The transverse-field Ising model on a 13-site fragment of the face-centred cubic lattice, at Γ = 3

With Pauli matrices on 13 sites, H = C − Γ Σ Xᵢ and C = Σ J ZᵢZⱼ over 16 bonds:
J = 2 on 2–4, 2–5, 6–9, 7–10, 9–12, 10–13
J = 1 on 1–4, 3–5, 4–9, 5–10, 6–8, 7–11, 8–12, 11–13
J = −1 on 6–12, 7–13
Bound the lowest energy E₀.

Bounds are rounded outwards (lower ones down, upper ones up), and the values g(b) are rounded down before they are summed. Errors come from the printed bounds.

C is least, −22, in 2 configurations, such as {1,2,3,8,9,10,11} down. So −22 − 13×3 = −61 ≤ E₀ ≤ −39, the energy with every X = 1. Give each site half of its bonds' energy, of size at most ½Σ|J|. Xᵢ anticommutes with that, so E₀ ≥ −2×√(3² + 0.5²) − 2×√(3² + 1²) − 7×√(3² + 2²) − 2×√(3² + 2.5²) ≥ −45.457.

No off-diagonal element is positive, so E₀ ≥ min Hψ/ψ over configurations, for any ψ > 0 (Barta). Take ψ = r^(C/2) with r = 0.849. If flipping site i raises C by 2bᵢ, then Hψ/ψ = Σ g(bᵢ) with g(b) = −b/2 − 3×0.849ᵇ, which is at least −3.824 at b = 5, −3.559 at 4, −3.336 at 3, −3.163 at 2, −3.047 at 1, −3 at 0, −3.034 at −1, −3.163 at −2, −3.403 at −3, −3.775 at −4, −4.302 at −5. The worst configuration at 7 of the 21 values of C:
C | configurations | down spins of the worst | Hψ/ψ
−22 | 2 | {1,2,3,8,9,10,11} | 2g(5) + 7g(4) + 2g(2) + 2g(1) ≥ −44.981
−20 | 8 | {1,2,8,9,10,11} | 2g(5) + 6g(4) + 3g(2) + g(1) + g(−1) ≥ −44.572
−18 | 20 | {1,2,3,8,9,10} | 2g(5) + 5g(4) + 3g(2) + 2g(1) + g(−2) ≥ −44.189
−8 | 416 | {6,10,11,12} | g(5) + 4g(4) + g(3) + 2g(2) + 2g(−1) + g(−2) + 2g(−4) ≥ −44.503
−2 | 968 | {4,6,12} | g(5) + 3g(4) + g(2) + g(1) + g(0) + g(−1) + 3g(−2) + g(−4) + g(−5) ≥ −44.311
6 | 752 | {6,12} | 2g(4) + g(3) + g(2) + 2g(−1) + 3g(−2) + 3g(−4) + g(−5) ≥ −44.801
18 | 2 | {} | 2g(−1) + 6g(−2) + 3g(−4) + 2g(−5) ≥ −44.975
The other 14 values of C give at least −44.677, so Barta's bound is E₀ ≥ −44.981.

The eigenvector certifies −42.38922 ≤ E₀ ≤ −42.38921. It has mean X ≈ 0.90, and weight ≈ 0.012 on the 2 minima of C. Optimized Barta and Rayleigh bounds, with sizes counted after symmetry, and errors from that upper end relative to the 3.38921 that it gains below −39:
  log ψ ∝ C (1 parameter): −44.973 (76%) and −42.314 (2.2%)
  a weight per bond (6 parameters): −44.160 (52%) and −42.329 (1.8%)
  + ZᵢZⱼ at distance 2 (12 parameters, 0.1 s): −42.971 (17%) and −42.3829 (0.19%)
  + all ZᵢZⱼ (31 parameters, 0.2 s): −42.707 (9.4%) and −42.3874 (0.053%)
  + any function of each bᵢ (34 parameters, 0.3 s): −42.514 (3.7%) and −42.3888 (0.012%)
Minimizing ⟨H⟩ subject only to ⟨O†O⟩ ≥ 0 needs no enumeration. It gives −42.604 (6.3%; 99 moments) with O spanned by 1 and single Paulis, −42.604 (6.3%; 185 moments) with bond ZZ too and −42.3931 (0.11%; 946 moments, 0.6 s) with all bond strings.

The two simple lower bounds at other fields, each retuned:
Γ | anticommutation ≥ | r | Barta ≥ | E₀ ≤
0.25 | −22.32 | 0.492 | −22.49 | −22.16
1 | −26.11 | 0.679 | −26.06 | −24.43
10 | −132.13 | 0.9508 | −131.86 | −130.89